The third electron miniband of a nonpolar GaN/AlGaN superlattice with five layers in 7.3 nm

At zero in-plane momentum, an electron's envelope u(z) has H = −(d/dz) p (d/dz) + V, with p = (38.1/m) meV nm² for a relative mass m. These model layers repeat without end:

layer | material | d (nm) | V (meV) | m
1 | Al0.5Ga0.5N | 0.8 | 850 | 0.26
2 | GaN | 3 | 0 | 0.2
3 | Al0.5Ga0.5N | 0.5 | 850 | 0.26
4 | GaN | 2.5 | 0 | 0.2
5 | Al0.1Ga0.9N | 0.5 | 160 | 0.21

Enclose miniband 3 for all Bloch vectors, in meV.

All bounds are rounded outwards (lower ones down, upper ones up). Widths, gaps and percentages come from the printed bounds.

A free (Neumann) cut lets u jump, so it can only lower the levels. A hard (Dirichlet) one forces u = 0, and can only raise them. Neither leaves any dependence on the Bloch vector. Cutting all five interfaces leaves boxes with levels V + p(jπ/d)², from j = 0 if free and j = 1 if hard. Here p ≈ 146.54, 190.5, 146.54, 190.5, 181.43 and pπ²/d² ≈ 2260, 208.9, 5785, 300.8, 7163. Rounded outwards, the free levels start 0, 0, 160, 208 and the hard ones 209, 301, 836, 1204.

Cutting through the middles of layers 1 and 3 leaves two wells.

between layers | lowest free levels ≥ | lowest hard levels ≤
1 and 3 | 86.0, 359.7, 839.9 | 138.1, 554.4, 1253.7
3 and 1 | 96.5, 391.7 | 147.8, 584.4

Sorted, these put miniband 3 in [359.7, 554.4] and miniband 4 above 391.7, which doesn't separate them.

Each level is certified by a count. A layer's solution with end values u and w gives ⟨H − E⟩ = a(u² + w²) − 2buw, where q = √(|E − V|/p), a = pq cot qd and b = pq/sin qd (hyperbolic if E < V). Adding these forms gives an exact Schur complement, a cyclic matrix in which neighbouring interfaces couple by −b (the last by +b if u is antiperiodic). So the levels below E number Σ ⌊qd/π⌋, over layers with E > V, plus that matrix's negative pivots (Wittrick–Williams).

By Floquet theory the bottom of miniband 3 is the third periodic level. At E = 374.7, with p and q unrounded in the later columns:

layer | E − V | q | qd | a | b
1 | −475.3 | 1.8010 | 1.441 | 295.252 | 132.378
2 | 374.7 | 1.4025 | 4.207 | 147.686 | −305.273
3 | −475.3 | 1.8010 | 0.900 | 368.317 | 256.920
4 | 374.7 | 1.4025 | 3.506 | 700.041 | −749.291
5 | 214.7 | 1.0878 | 0.544 | 326.348 | 381.386

From the interface before layer 1, the diagonal is 621.600, 442.938, 516.003, 1068.358, 1026.389 and the corner entry −381.386. These rounded entries have pivots 622, 415, 291, 842, 0.069, of the same signs as the exact ones, so the count is 2 + 0 = 2 and the bottom is above 374.7.

The top of miniband 3 is the third antiperiodic level. At E = 429.5:

layer | E − V | q | qd | a | b
1 | −420.5 | 1.6940 | 1.355 | 283.61 | 137.16
2 | 429.5 | 1.5015 | 4.505 | 60.31 | −292.33
3 | −420.5 | 1.6940 | 0.847 | 360.02 | 260.76
4 | 429.5 | 1.5015 | 3.754 | 407.32 | −497.73
5 | 269.5 | 1.2188 | 0.609 | 316.79 | 386.33

From the interface before layer 1, the diagonal is 600.40, 343.92, 420.33, 767.34, 724.11 and the corner entry 386.33. These rounded entries have pivots 600, 313, 147, 305, −0.82, of the same signs as the exact ones, so the count is 2 + 1 = 3 and the top is below 429.5.

Bisecting on the same count gives the levels for each choice of cut:

cut at | bottom ≥ | top ≤ | excess over the last row's width | time
every interface | 160 | 836 | 1136% | –
every barrier | 359.7 | 554.4 | 256% | 0.3 s
middle of layer 1 only | 373.5 | 432.1 | 7.1% | 72 ms on average
middle of layer 2 only | 145 | 443 | 445% | –
middle of layer 3 only | 372 | 481 | 99% | –
middle of layer 4 only | 158 | 436 | 408% | –
middle of layer 5 only | 363.1 | 438.2 | 37% | –
no cut | 374.71 | 429.41 | – | 70 ms

The free cut in layer 3 loses about 2.7 at the bottom. Adding γu² just after it and subtracting γu² just before it changes nothing in the uncut crystal, but makes the bound 374.18 at γ = −15, 374.71 at γ = −29 and 372.30 at γ = −58 meV nm. These γ are chosen from the uncut crystal's edge state, as about half, once and twice its p(du/dz)/u ≈ −29.1 there.

With no cut, the bottom is also at most 374.72 and the top at least 429.40, so the width lies in [54.68, 54.70]. Miniband 2 ends in [143.19, 143.20], so the gap below lies in [231.51, 231.53]. Miniband 4 starts in [487.59, 487.60], so the gap above lies in [58.18, 58.20].